Two-dimensional Be₂⁷⁺ at a bond length of 0.6, odd in x and z: a lower bound from the local energy, built term by term

An electron moves in the xz plane around two fixed nuclei on the z axis: A, of charge 4, at z = −0.3, and B, of charge 4, at z = 0.3. Its distances are a from A and b from B. E is the lowest level that is odd in x and z. In atomic units, without the constant Coulomb energy between A and B,
  H = −∇²/2 + V, with V = −4/a − 4/b.
A large variational calculation gives E ≈ −5.62752 (computed), and the continuum for this symmetry starts at 0. The task is to prove a lower bound without a basis set.

The configurations are |a − b| ≤ 0.6 ≤ a + b. Let c = (a² + b² − 0.36)/(2ab), the cosine of the angle between the directions to A and B. Also z = (a² − b²)/1.2. The lowest state is unique and has no nodes beyond those that its symmetry forces, so it is χ times a function of a and b that is symmetric in a and b, where χ = xz. As ∇²χ = 0, ∇²(χf) = χΔf, where Δf = ∇²f + 2∇χ·∇f/χ. Then
  |∇a|² = 1, |∇b|² = 1, ∇a·∇b = c, Δa = 3/(5az) + 5/a, Δb = 5/b − 3/(5bz).

The local energy of φ = χ exp(−S) is
  W = Hφ/φ = V + ΔS/2 − |∇S|²/2.
For any state ψ of this form, integration by parts gives ⟨ψ|H − W|ψ⟩ = ∫|∇ψ − ψ∇φ/φ|²/2 ≥ 0, so E ≥ inf W (Barta's inequality). Here S must be finite inside the region. It may have cusps, but no kink across a line, which would add a delta function to W. W is concave in the coefficients of S, so optimizing them is a convex problem with one constraint for each configuration, and only a few constraints are active. Adding a multiple of f to S changes W at the rate Δf/2 − ∇S·∇f. It can raise the best bound by at most its coefficient times the sum of these rates, weighted by the active constraints' Lagrange multipliers. Limits are for ε → 0⁺. Where W diverges, the constraint is that its leading coefficient is not negative, and the rates are those of that coefficient. The rates use the printed coefficients. Multipliers and optimized values are only computed. The multipliers add up to 1, apart from those where W diverges, and negligible ones are left out. “Proved” means that W ≥ the bound, with its denominators cleared, was verified rigorously for all configurations by Bernstein subdivision. Proved bounds are rounded down, and the gaps and their percentages come from the bounds and E as printed.

Start with S = α(a + b), for which
  W = 3α/(10az) − 3α/(10bz) + (5α − 8)/(2a) + (5α − 8)/(2b) − α² − α²c.
With α = 2.7, E ≥ −14.6 is proved, which leaves a gap of 9.0 to the computed E.
At the optimum, the active constraints are:
  (1) a = 1/ε + 0.6, b = 1/ε (far away, on the axis, on the side of B): W → −2α², multiplier 1
  (2) a = 0.6 + ε, b = ε (at B): εW → 3α/2 − 4, multiplier 7.1

Each new term comes from a scan of simple ones, with constants sized from the variational wave function. Every candidate in turn is added, with all the coefficients roughly optimized, and one is picked by how much of the gap it closes, with a penalty for a long Δf. The other candidates shown are sampled afterwards, favouring those that gain, but leaving out any that beat it or nearly tie. Pairs of the candidates shown are tried too, though some may be skipped. A pair is kept only if it looks clearly better than those tried that include the term picked and have no tiny coefficient. The search also tries dropping a term that it added earlier, or changing any constant in it. These tries are reported only when they are adopted.

Round 1. About 45 candidates are tried for a term βf, including these:
  f = ln(3 + a) + ln(3 + b), Δf = 3/(5az(3 + a)) + 5/(a(3 + a)) − 1/(3 + a)² − 3/(5bz(3 + b)) + 5/(b(3 + b)) − 1/(3 + b)².
  f = ln(0.5 + a + b), Δf = 3/(5az(0.5 + a + b)) − 3/(5bz(0.5 + a + b)) + 5/(a(0.5 + a + b)) + 5/(b(0.5 + a + b)) − 2(1 + c)/(0.5 + a + b)².
  f = ln(a² + b²), Δf = 24/(a² + b²) − 4a²/(a² + b²)² − 4b²/(a² + b²)² − 8abc/(a² + b²)².
  f = (a − b)², Δf = 6a/(5bz) − 6b/(5az) + 24 − 10a/b − 10b/a − 4c.
  f = ln(0.5 + a² + b²), Δf = 64(21 + 25a² + 25b²)/(25(1 + 2a² + 2b²)²).
  f = ab/(0.3 + ab), Δf = −6(9 + 10ab)(9 − 50a² − 50b²)/(5ab(3 + 10ab)³).
  f = ln(2 + a² + b²), Δf = 24/(2 + a² + b²) − 4a²/(2 + a² + b²)² − 4b²/(2 + a² + b²)² − 8abc/(2 + a² + b²)².
With all the coefficients optimized again:
  f | rates at (1), (2) | weighted sum | best β | bound
  ln(3 + a) + ln(3 + b) | 0, 0.5 | 3.6 | 11 | −6.3
  ln(0.5 + a + b) | 0, 1.4 | 9.9 | 1.5 | −6.6
  ln(a² + b²) | 0, 0 | 0 | no gain (meaning under about 1% of what is left to gain)
  (a − b)² | 0, −1.8 | −13 | −0.40 | −9.6
  ln(0.5 + a² + b²) | 0, 0 | 0 | no gain
  ab/(0.3 + ab) | 0, 3 | 21 | 0.92 | −7.4
  ln(2 + a² + b²) | 0, 0 | 0 | no gain
Keep ln(3 + a) + ln(3 + b), so that S = α(a + b) + β(ln(3 + a) + ln(3 + b)).
With β = 11 and α = −0.98, E ≥ −6.28 is proved, which leaves a gap of 0.65.
At the optimum, the active constraints are:
  (1) a = 1.17, b = 0.57 (on the axis, on the side of B): multiplier 0.91
  (2) a = 0.45, b = 0.15 (between A and B, on the side of B): multiplier 0.09
Constraint (1) lies on a = 0.6 + b, where
  W = (5α − 8)/(2b) + 15β/((3.6 + b)(3 + 10b)(3 + 5b)) + 25β/(2(3.6 + b)(3 + 5b)) − β/(2(3.6 + b)²) − 3α/(b(3 + 10b)) + 15α/((3 + 10b)(3 + 5b)) − 3β/(b(3 + 10b)(3 + b)) + 5(5α − 8)/(2(3 + 5b)) + 5β/(2b(3 + b)) − β/(2(3 + b)²) − (2α + β/(3.6 + b) + β/(3 + b))²/2.

Round 2. About 40 candidates are tried for a term γf, including these:
  f = ln(0.5 + a² + b²).
  f = ab/(1 + ab), Δf = −(3 + ab)(9 − 50a² − 50b²)/(25ab(1 + ab)³).
  f = (a − b)².
  f = ln(5 + a² + b²), Δf = 24/(5 + a² + b²) − 4a²/(5 + a² + b²)² − 4b²/(5 + a² + b²)² − 8abc/(5 + a² + b²)².
With all the coefficients optimized again:
  f | rates at (1), (2) | weighted sum | best γ | bound
  ln(0.5 + a² + b²) | −1.75, 16.5 | −0.11 | no gain
  ab/(1 + ab) | −0.56, 1.6 | −0.37 | −0.18 | −6.23
  (a − b)² | −1.6, 8.4 | −0.7 | −0.028 | −6.25
  ln(5 + a² + b²) | −0.30, 2.3 | −0.066 | −2.5 | −6.14
Some of their pairs, including the one that looked best, as γf + δg:
  f | g | best γ, δ | bound
  ab/(1 + ab) | (a − b)² | −0.50, −0.11 | −6.03
  ln(0.5 + a² + b²) | ab/(1 + ab) | −0.53, −1.6 | −5.84
  ab/(1 + ab) | ln(5 + a² + b²) | −0.40, −2.7 | −5.99
  (a − b)² | ln(5 + a² + b²) | 0.031, −2.2 | −6.13
Keep ln(0.5 + a² + b²) and ab/(1 + ab), so that S = α(a + b) + β(ln(3 + a) + ln(3 + b)) + γ ln(0.5 + a² + b²) + δab/(1 + ab).
With δ = −1.6, γ = −0.53, β = 14.5 and α = −0.97, E ≥ −5.85 is proved, which leaves a gap of 0.22.
At the optimum, the active constraints are:
  (1) a = 0.96, b = 0.36 (on the axis, on the side of B): multiplier 0.5
  (2) a = 1.54, b = 0.94 (on the axis, on the side of B): multiplier 0.34
  (3) a = 0.59, b = 0.59 (in the midplane): multiplier 0.12
  (4) a = 0.3, b = 0.3 (between A and B, in the midplane): W = 10α + 1000β/363 + 300γ/17 − 80/3, multiplier 0.04

Round 3. Try other constants in the term ln(0.5 + a² + b²), written as ln(k + a² + b²):
  k = 0.1: −6.027
  k = 0.2: −5.962
  k = 1: −5.804
  k = 3: −5.880
Keep k = 1, so that S = α(a + b) + β(ln(3 + a) + ln(3 + b)) + γ ln(1 + a² + b²) + δab/(1 + ab).
With δ = −1.1, γ = −0.75, β = 10.1 and α = 0.066, E ≥ −5.811 is proved, which leaves a gap of 0.18.
At the optimum, the active constraints are:
  (1) a = 0.99, b = 0.39 (on the axis, on the side of B): multiplier 0.55
  (2) a = 1.7, b = 1.1 (on the axis, on the side of B): multiplier 0.26
  (3) a = 0.62, b = 0.62 (in the midplane): multiplier 0.15
  (4) a = 0.3, b = 0.3 (between A and B, in the midplane): W = 10α + 1000β/363 + 600γ/59 − 80/3, multiplier 0.04

Round 4. About 35 candidates are tried for a term ηf, including these:
  f = 1/(a² + b²), Δf = −24/(a² + b²)² + 8a²/(a² + b²)³ + 8b²/(a² + b²)³ + 16abc/(a² + b²)³.
  f = ln(3 + ab), Δf = −(9 + 2ab)(9 − 50a² − 50b²)/(25ab(3 + ab)²).
  f = (a − b)⁴, Δf = 4(9 − 40a² + 80ab − 40b²)(a − b)²/(5ab).
  f = ab/(a + b), Δf = −(18 − 125a² + 125ab − 125b²)/(25ab(a + b)).
  f = (a − b)².
With all the coefficients optimized again:
  f | rates at (1), (2), (3), (4) | weighted sum | best η | bound
  1/(a² + b²) | 4.2, 0.92, 2.8, −370 | −12 | −0.0058 | −5.759
  ln(3 + ab) | 0.52, −0.91, 0.20, 0 | 0.079 | 0.64 | −5.758
  (a − b)⁴ | −2.0, −0.42, 0, 0 | −1.2 | −0.10 | −5.731
  ab/(a + b) | 0.52, −0.86, −0.25, −2.5 | −0.075 | −0.26 | −5.788
  (a − b)² | −2.8, −0.58, 2.8, 12 | −0.79 | −0.069 | −5.753
Keep (a − b)⁴, so that S = α(a + b) + β(ln(3 + a) + ln(3 + b)) + γ ln(1 + a² + b²) + δab/(1 + ab) + η(a − b)⁴.
With η = −0.1, δ = −1, γ = −0.56, β = 9.1 and α = 0.157, E ≥ −5.735 is proved, which leaves a gap of 0.11.
At the optimum, the active constraints are:
  (1) a = 0.91, b = 0.43 (on the side of B): multiplier 0.68
  (2) a = 1.684, b = 1.1 (on the side of B): multiplier 0.29
  (3) a = 0.46, b = 0.14 (between A and B, on the side of B): multiplier 0.03

Round 5. About 35 candidates are tried for a term ζf, including these:
  f = ab/(3 + ab), Δf = −3(9 + ab)(9 − 50a² − 50b²)/(25ab(3 + ab)³).
  f = ln(0.5 + a + b).
  f = ab/(a + b).
  f = a/(1 + a) + b/(1 + b), Δf = 3/(5az(1 + a)) + 5/(a(1 + a)) − 3/(5z(1 + a)²) − 7/(1 + a)² + 2a/(1 + a)³ − 3/(5bz(1 + b)) + 5/(b(1 + b)) + 3/(5z(1 + b)²) − 7/(1 + b)² + 2b/(1 + b)³.
  f = b/(1 + a) + a/(1 + b), Δf = −3/(5bz(1 + a)) + 5/(b(1 + a)) − 3b/(5az(1 + a)²) − 5b/(a(1 + a)²) − 2c/(1 + a)² + 2b/(1 + a)³ + 3/(5az(1 + b)) + 5/(a(1 + b)) + 3a/(5bz(1 + b)²) − 5a/(b(1 + b)²) − 2c/(1 + b)² + 2a/(1 + b)³.
  f = 1/(a + b), Δf = −3/(ab(a + b)).
With all the coefficients optimized again:
  f | rates at (1), (2), (3) | weighted sum | best ζ | bound
  ab/(3 + ab) | 0.30, −0.65, 0.72 | 0.037 | 0.58 | −5.720
  ln(0.5 + a + b) | −0.107, −1.20, 12.7 | −0.040 | −0.21 | −5.726
  ab/(a + b) | 0.27, −0.84, 1.3 | −0.021 | no gain
  a/(1 + a) + b/(1 + b) | −0.064, −0.75, 6.8 | −0.057 | −0.18 | −5.726
  b/(1 + a) + a/(1 + b) | −0.27, −0.72, 11 | −0.062 | −0.34 | −5.719
  1/(a + b) | 1.1, 0.61, −39 | −0.25 | −0.16 | −5.701
Keep 1/(a + b), so that S = α(a + b) + β(ln(3 + a) + ln(3 + b)) + γ ln(1 + a² + b²) + δab/(1 + ab) + η(a − b)⁴ + ζ/(a + b).
With ζ = −0.16, η = −0.15, δ = 0, γ = −0.4, β = 2.7 and α = 1.344, E ≥ −5.704 is proved, which leaves a gap of 0.076.

In all, S = 1.344(a + b) + 2.7(ln(3 + a) + ln(3 + b)) − 0.4 ln(1 + a² + b²) − 0.15(a − b)⁴ − 0.16/(a + b)
gives E ≥ −5.704. The gap is 0.85% of the first one, and 1.4% of the binding energy. Optimized, all the terms give −5.701, and leaving out one that was added earlier would give:
  without ln(3 + a) + ln(3 + b): −5.769
  without ln(1 + a² + b²): −5.777
  without ab/(1 + ab): −5.701
  without (a − b)⁴: −5.797